16 free fermions in a floor plan of twelve rectangles

· · A · B · ·
· C D E F G H
I J K L · · ·

The lettered columns are 3, 2, 1, 3, 2, 3 and 1 wide, and the rows, from the top, 1, 1 and 2 high. Spinless fermions fill the lowest 16 levels λₙ of the continuum −∇² in their union, which has hard walls. Bound each level and the total energy. Which particle numbers close a shell?

Bounds, including those on the gaps between levels, are rounded outwards (lower ones down, upper ones up). Gaps and percentages come from the printed bounds.

With area 33, the Li–Yau bound on the sum is 2π×16²/33 ≥ 48.74. Cutting the region into rectangles, and freeing each side that isn't entirely wall, lowers every level. A rectangle's levels are π² times the sum of (half-waves/length)² along x and y:

piece | size | hard on | levels/π²
A | 1×1 | left, right, top | too high: 1 + (1/2)² = 5/4
BF | 2×2 | bottom, top | 0 + (1/2)² = 1/4; (1/2)² + (1/2)² = 1/2; too high: 0 + 1 = 1
CDJK | 3×3 | bottom | 0 + (1/6)² = 1/36; (1/3)² + (1/6)² = 5/36; 0 + (1/2)² = 1/4; (1/3)² + (1/2)² = 13/36; (2/3)² + (1/6)² = 17/36; 0 + (5/6)² = 25/36; (2/3)² + (1/2)² = 25/36; too high: (1/3)² + (5/6)² = 29/36
EL | 3×3 | bottom, top | 0 + (1/3)² = 1/9; (1/3)² + (1/3)² = 2/9; 0 + (2/3)² = 4/9; (1/3)² + (2/3)² = 5/9; (2/3)² + (1/3)² = 5/9; too high: (2/3)² + (2/3)² = 8/9
GH | 4×1 | right, bottom, top | too high: (1/8)² + 1 = 65/64
I | 3×2 | left, bottom, top | (1/6)² + (1/2)² = 5/18; (1/2)² + (1/2)² = 1/2; too high: (5/6)² + (1/2)² = 17/18

Hard partitions raise every level:

piece | size | levels/π²
A | 1×1 | too high: 1 + 1 = 2
BF | 2×2 | (1/2)² + (1/2)² = 1/2; too high: (1/2)² + 1 = 5/4
CDEJKL | 6×3 | (1/6)² + (1/3)² = 5/36; (1/3)² + (1/3)² = 2/9; (1/2)² + (1/3)² = 13/36; (1/6)² + (2/3)² = 17/36; (1/3)² + (2/3)² = 5/9; (2/3)² + (1/3)² = 5/9; (1/2)² + (2/3)² = 25/36; (5/6)² + (1/3)² = 29/36; (2/3)² + (2/3)² = 8/9; (1/6)² + 1 = 37/36; (1/3)² + 1 = 10/9; 1 + (1/3)² = 10/9; too high: (5/6)² + (2/3)² = 41/36
GH | 4×1 | (1/4)² + 1 = 17/16; too high: (1/2)² + 1 = 5/4
I | 3×2 | (1/3)² + (1/2)² = 13/36; (2/3)² + (1/2)² = 25/36; (1/3)² + 1 = 10/9; too high: 1 + (1/2)² = 5/4

Crouzeix–Raviart levels μₙ on triangles of diameter at most h give 1/λₙ ≤ 1/μₙ + (0.1893h)² (Liu). This proves λ₂₁ ≥ 11.3, which lets the Lehmann–Goerisch method turn 20 piecewise polynomial Ritz functions into lower bounds. Level by level, there are four lower bounds and two upper ones:

n | ≥ cut | ≥ enclosing 15×4 box | ≥ Liu | ≥ Lehmann | ≤ Ritz | ≤ partitioned
1 | 0.27 | 0.66 | 1.28 | 1.29607 | 1.29609 | 1.38
2 | 1.09 | 0.79 | 1.99 | 2.01075 | 2.01076 | 2.20
3 | 1.37 | 1.01 | 2.83 | 2.85644 | 2.85645 | 3.57
4 | 2.19 | 1.31 | 3.49 | 3.52383 | 3.52384 | 3.57
5 | 2.46 | 1.71 | 4.31 | 4.37906 | 4.37909 | 4.67
6 | 2.46 | 2.19 | 4.43 | 4.50281 | 4.50286 | 4.94
7 | 2.74 | 2.51 | 4.66 | 4.71596 | 4.71598 | 5.49
8 | 3.56 | 2.64 | 5.30 | 5.37264 | 5.37266 | 5.49
9 | 4.38 | 2.76 | 5.74 | 5.82039 | 5.82043 | 6.86
10 | 4.66 | 2.86 | 6.53 | 6.63032 | 6.63036 | 6.86
11 | 4.93 | 3.16 | 7.32 | 7.44918 | 7.44934 | 7.96
12 | 4.93 | 3.42 | 8.08 | 8.23306 | 8.23323 | 8.78
13 | 5.48 | 3.56 | 8.85 | 9.06684 | 9.06733 | 10.15
14 | 5.48 | 4.04 | 9.20 | 9.43028 | 9.43074 | 10.49
15 | 6.85 | 4.16 | 9.47 | 9.71113 | 9.71182 | 10.97
16 | 6.85 | 4.61 | 9.91 | 10.12574 | 10.12647 | 10.97

Below, bracketing sums the cut and partitioned columns, and the finer Liu row and the last row sum theirs. The other rows are separate runs. Rows with a polynomial degree use Lehmann–Goerisch and Ritz, on meshes that are plain or graded towards the re-entrant corners. Liu's totals are compared with the last upper bound.

method | size | total ≥ | total ≤ | gap/upper | time
bracketing | 6 and 5 pieces | 59 | 105 | 44% | –
Liu, h = 0.79 | 494 edges | 76.17 | – | 20% | 70 ms
Liu, h = 0.20 | 8312 edges | 93.39 | – | 1.8% | 1.4 s
degree 2 | 143 functions | no bound, as Ritz value 20 is 12.08 | 100.1 | – | 10 ms
degree 3 | 346 functions | 88.5 | 95.8 | 7.6% | 50 ms
degree 3, graded | 994 functions | 92.4 | 95.4 | 3.1% | 0.1 s
degree 5, graded | 4696 functions | 95.1245 | 95.1275 | 0.0032% | 0.5 s

With λ₁₇ ≥ 10.40638, the lower bounds' mean spacing is 0.569. The widest proved gaps follow four particles (at least 0.855, or 1.5 spacings), two particles (at least 0.845, or 1.5 spacings) and twelve particles (at least 0.833, or 1.5 spacings). Even the narrowest, after five particles, is at least 0.12, so all 16 levels are simple.